Local energies for the Bose–Hubbard model on a star with three arms

The bonds ⟨ij⟩ are 1–2, 1–3, 1–4. N bosons have H = −Σ t(bᵢ†bⱼ + bⱼ†bᵢ) + Σ U nᵢ(nᵢ − 1)/2. Enclose the lowest eigenvalue E₀ for
  (a) N = 3; t = 1; U = 8
  (b) N = 3; t = 1; U = −2
  (c) N = 3; t = 1; U = 4

Bounds are rounded outwards (lower ones down, upper ones up). Percentages come from the rounded numbers as printed.

(a) Use the symmetric wavefunction ψ of the N positions, labelled by the sites' occupations. A hop from a site with n bosons then carries a factor n. No off-diagonal element is positive, so by Perron–Frobenius some ground state is nonnegative and has every symmetry. Up to the site permutations (2 3 4) and (2 3), the amplitudes (with their weights) are ψ₁ on 3000 (1), ψ₂ on 2100 (9), ψ₃ on 1200 (9), ψ₄ on 1110 (18), ψ₅ on 0300 (3), ψ₆ on 0210 (18), ψ₇ on 0111 (6). The weight w counts the configurations that share an amplitude, times N!/Π nᵢ!. H is symmetric for the squared norm Σ wψ², and ⟨H⟩ = Σ wψ(Hψ)/Σ wψ². On the amplitudes, H acts as
  (Hψ)₁ = 24ψ₁ − 9ψ₂
  (Hψ)₂ = −ψ₁ + 8ψ₂ − 2ψ₃ − 4ψ₄
  (Hψ)₃ = −2ψ₂ + 8ψ₃ − ψ₅ − 2ψ₆
  (Hψ)₄ = −2ψ₂ − 2ψ₆ − ψ₇
  (Hψ)₅ = −3ψ₃ + 24ψ₅
  (Hψ)₆ = −ψ₃ − 2ψ₄ + 8ψ₆
  (Hψ)₇ = −3ψ₄
The row sums are 15, 1, 3, −5, 21, 5, −3, so E₀ ≥ −5 (Gershgorin).

For any positive ψ, the lowest level is a weighted average of the entry-by-entry ratios Hψ/ψ, as the overlap of ψ with that nonnegative ground state shows. So the least ratio is a lower bound (Barta), while ⟨H⟩ is an upper bound. ψ = (1, 2, 1, 4, 1, 1, 5) gives Hψ = (6, −3, 1, −11, 21, −1, −12), with ratios 6, −1.5, 1, −2.75, 21, −1, −2.4. The least gives E₀ ≥ −11/4 = −2.75, and ⟨H⟩ = (6 − 54 + 9 − 792 + 63 − 18 − 360)/(1 + 36 + 9 + 288 + 3 + 18 + 150) = −1146/505 ≤ −2.2693.

ψ = (3, 6, 2, 14, 1, 3, 17) gives Hψ = (18, −15, −3, −35, 18, −6, −42), with ratios of about 6, −2.5, −1.5, −2.5, 18, −2, −2.47. The least gives E₀ ≥ −5/2 = −2.5, and ⟨H⟩ = (54 − 810 − 54 − 8820 + 54 − 324 − 4284)/(9 + 324 + 36 + 3528 + 3 + 162 + 1734) = −394/161 ≤ −2.4472.

ψ = (10, 27, 8, 64, 1, 13, 78) gives Hψ = (−3, −66, −17, −158, 0, −32, −192), with ratios of about −0.3, −2.44, −2.125, −2.47, 0, −2.46, −2.46. The least gives E₀ ≥ −79/32 ≥ −2.4688, and ⟨H⟩ = (−30 − 16038 − 1224 − 182016 − 7488 − 89856)/(100 + 6561 + 576 + 73728 + 3 + 3042 + 36504) ≤ −2.4615.

Hence −2.4688 ≤ E₀ ≤ −2.4615, a gap of 0.30% of the trial energy's depth below the best unsymmetrized configuration (at 0). Numerically (uncertified) E₀ ≈ −2.46179, so the lower bound has 96% of the slack.

(b) Now
  (Hψ)₁ = −6ψ₁ − 9ψ₂
  (Hψ)₂ = −ψ₁ − 2ψ₂ − 2ψ₃ − 4ψ₄
  (Hψ)₃ = −2ψ₂ − 2ψ₃ − ψ₅ − 2ψ₆
  (Hψ)₄ = −2ψ₂ − 2ψ₆ − ψ₇
  (Hψ)₅ = −3ψ₃ − 6ψ₅
  (Hψ)₆ = −ψ₃ − 2ψ₄ − 2ψ₆
  (Hψ)₇ = −3ψ₄
The row sums are −15, −9, −7, −5, −9, −5, −3, so E₀ ≥ −15.

ψ = (6, 2, 1, 1, 1, 1, 1) gives Hψ = (−54, −16, −9, −7, −9, −5, −3), with ratios −9, −8, −9, −7, −9, −5, −3. The least gives E₀ ≥ −9, and ⟨H⟩ = (−324 − 288 − 81 − 126 − 27 − 90 − 18)/(36 + 36 + 9 + 18 + 3 + 18 + 6) = −53/7 ≤ −7.5714.

ψ = (18, 5, 3, 2, 4, 2, 1) gives Hψ = (−153, −42, −24, −15, −33, −11, −6), with ratios −8.5, −8.4, −8, −7.5, −8.25, −5.5, −6. The least gives E₀ ≥ −17/2 = −8.5, and ⟨H⟩ = (−2754 − 1890 − 648 − 540 − 396 − 396 − 36)/(324 + 225 + 81 + 72 + 48 + 72 + 6) = −185/23 ≤ −8.0434.

ψ = (64, 16, 8, 5, 11, 3, 2) gives Hψ = (−528, −132, −65, −40, −90, −24, −15), with ratios of about −8.25, −8.25, −8.125, −8, −8.18, −8, −7.5. The least gives E₀ ≥ −33/4 = −8.25, and ⟨H⟩ = (−33792 − 19008 − 4680 − 3600 − 2970 − 1296 − 180)/(4096 + 2304 + 576 + 450 + 363 + 162 + 24) ≤ −8.2164.

Hence −8.25 ≤ E₀ ≤ −8.2164, a gap of 1.5% of the trial energy's depth below the best unsymmetrized configuration (at −6). Numerically E₀ ≈ −8.2181, so the lower bound has 95% of the slack.

(c) Now
  (Hψ)₁ = 12ψ₁ − 9ψ₂
  (Hψ)₂ = −ψ₁ + 4ψ₂ − 2ψ₃ − 4ψ₄
  (Hψ)₃ = −2ψ₂ + 4ψ₃ − ψ₅ − 2ψ₆
  (Hψ)₄ = −2ψ₂ − 2ψ₆ − ψ₇
  (Hψ)₅ = −3ψ₃ + 12ψ₅
  (Hψ)₆ = −ψ₃ − 2ψ₄ + 4ψ₆
  (Hψ)₇ = −3ψ₄
The row sums are 3, −3, −1, −5, 9, 1, −3, so E₀ ≥ −5.

ψ = (3, 4, 2, 5, 1, 2, 5) gives Hψ = (0, −11, −5, −17, 6, −4, −15), with ratios 0, −2.75, −2.5, −3.4, 6, −2, −3. The least gives E₀ ≥ −17/5 = −3.4, and ⟨H⟩ = (−396 − 90 − 1530 + 18 − 144 − 450)/(9 + 144 + 36 + 450 + 3 + 72 + 150) = −3.

ψ = (8, 13, 6, 18, 2, 6, 18) gives Hψ = (−21, −40, −16, −56, 6, −18, −54), with ratios of about −2.625, −3.08, −2.67, −3.11, 3, −3, −3. The least gives E₀ ≥ −28/9 ≥ −3.1112, and ⟨H⟩ = (−168 − 4680 − 864 − 18144 + 36 − 1944 − 5832)/(64 + 1521 + 324 + 5832 + 12 + 648 + 1944) ≤ −3.0542.

ψ = (21, 35, 15, 49, 3, 16, 48) gives Hψ = (−63, −107, −45, −150, −9, −49, −147), with ratios of about −3, −3.06, −3, −3.06, −3, −3.06, −3.06. The least gives E₀ ≥ −49/16 = −3.0625, and ⟨H⟩ = (−1323 − 33705 − 6075 − 132300 − 81 − 14112 − 42336)/(441 + 11025 + 2025 + 43218 + 27 + 4608 + 13824) = −2129/696 ≤ −3.0589.

Hence −3.0625 ≤ E₀ ≤ −3.0589, a gap of 0.12% of the trial energy's depth below the best unsymmetrized configuration (at 0). Numerically E₀ ≈ −3.05893, so the lower bound has over 99% of the slack.